Bottom of the lowest band, from local energies, in an oblique lattice with plane group p2

A particle in the infinite continuum has H = −∇² + V, where

V = 0.4 C₁ + 0.3 C₂
C₁ = cos x
C₂ = cos y

The coordinates are the phases bᵢ·r of the cell's reciprocal basis, so ∇² = ∂x² + 0.5∂x∂y + 1.5∂y², with energies in units of ħ²b₁²/2m. Reciprocal vectors G = (h, j) have integer entries, and |G|² = h² + 0.5hj + 1.5j². Bound the least energy E₀, which is measured from V's mean.

Bounds are rounded outwards (lower ones down, upper ones up). Percentages come from the printed numbers.

Term by term, V ≥ v = −(0.4×1 + 0.3×1) = −0.7. To improve on E₀ ≥ −0.7, write H = (∇ + ∇S)†·(∇ + ∇S) + ε, with S real and periodic. Here ε = V + ∇²S − |∇S|² is the local energy of exp(−S). The first term is nonnegative and annihilates exp(−S), so min ε ≤ E₀ ≤ max ε (Barta).

Build S from C₁ and C₂. Each symmetrized wave C below has −∇²C = tC, so its coefficient in ∇Cᵢ·∇Cⱼ is that in CᵢCⱼ times (tᵢ + tⱼ − t)/2.

wave | t | size at most
C₁ | 1 | 1
C₂ | 1.5 | 1
C₃ = cos(x − y) | 2 | 1
C₄ = cos(x + y) | 3 | 1
C₅ = cos 2x | 4 | 1
C₆ = cos 2y | 6 | 1

C₁² = 1/2 + (1/2) C₅, so |∇C₁|² = 1/2 − (1/2) C₅
C₁C₂ = (1/2) C₃ + (1/2) C₄, so ∇C₁·∇C₂ = (1/8) C₃ − (1/8) C₄
C₂² = 1/2 + (1/2) C₆, so |∇C₂|² = 3/4 − (3/4) C₆

For S = s₁C₁ + s₂C₂, ε has mean −0.5 s₁² − 0.75 s₂², and its terms include C₁ times 0.4 − s₁ and C₂ times 0.3 − 1.5 s₂.

The coefficients 0.4 and 0.2 would make ∇²S cancel V. Taking just that, S = 0.4 C₁ + 0.2 C₂ gives
ε = −0.11 − 0.02 C₃ + 0.02 C₄ + 0.08 C₅ + 0.03 C₆.
The waves add up to at most 0.1500 in size, so E₀ ≥ −0.260.

Tuned for the true minimum, S = 0.3 C₁ + 0.17 C₂ gives
ε = −0.066675 + 0.1 C₁ + 0.045 C₂ − 0.01275 C₃ + 0.01275 C₄ + 0.045 C₅ + 0.021675 C₆.
Subdivision proves −0.193 ≤ ε ≤ 0.15 everywhere.

Since min ε is concave in S, it can be maximized numerically, and then proved by subdivision. The listed waves join S in order of their terms' sizes in the last ε above. The shortfall is measured from the upper end of −0.10471873 ≤ E₀ ≤ −0.10471872, which Ritz's method and a Schur complement give in 478 fully symmetric functions (the ground state is positive, so it has that symmetry).

waves in S | rounded coefficients of C₁, C₂ | E₀ ≥ | relative shortfall | time
C₁ and C₂ | 0.30, 0.17 | −0.1922 | 84% | 36 ms
+ C₅, C₆ | 0.36, 0.20 | −0.1352 | 29% | 38 ms
+ C₃, C₄ | 0.37, 0.20 | −0.1189 | 14% | 52 ms
+ 6 more from the previous row's ε | 0.38, 0.20 | −0.1074 | 2.6% | 80 ms
+ 12 more from the previous row's ε | 0.39, 0.20 | −0.10487 | 0.14% | 0.2 s
+ 24 more from the previous row's ε | 0.39, 0.20 | −0.1047221 | 0.0032% | 0.7 s

Add one wave to C₁ and C₂ and optimize again. C₃ with a rounded coefficient of −0.011 gives E₀ ≥ −0.1708 (removing 24% of the shortfall), C₄ with 0.0080 gives −0.1708 (24%), C₅ with 0.015 gives −0.1551 (42%) and C₆ with 0.0057 gives −0.1663 (30%).

Second-order perturbation theory gives −0.4²×(1/2)/1 − 0.3²×(1/2)/1.5 ≈ −0.1100, which is provably too low, by about 5.0% of |E₀|.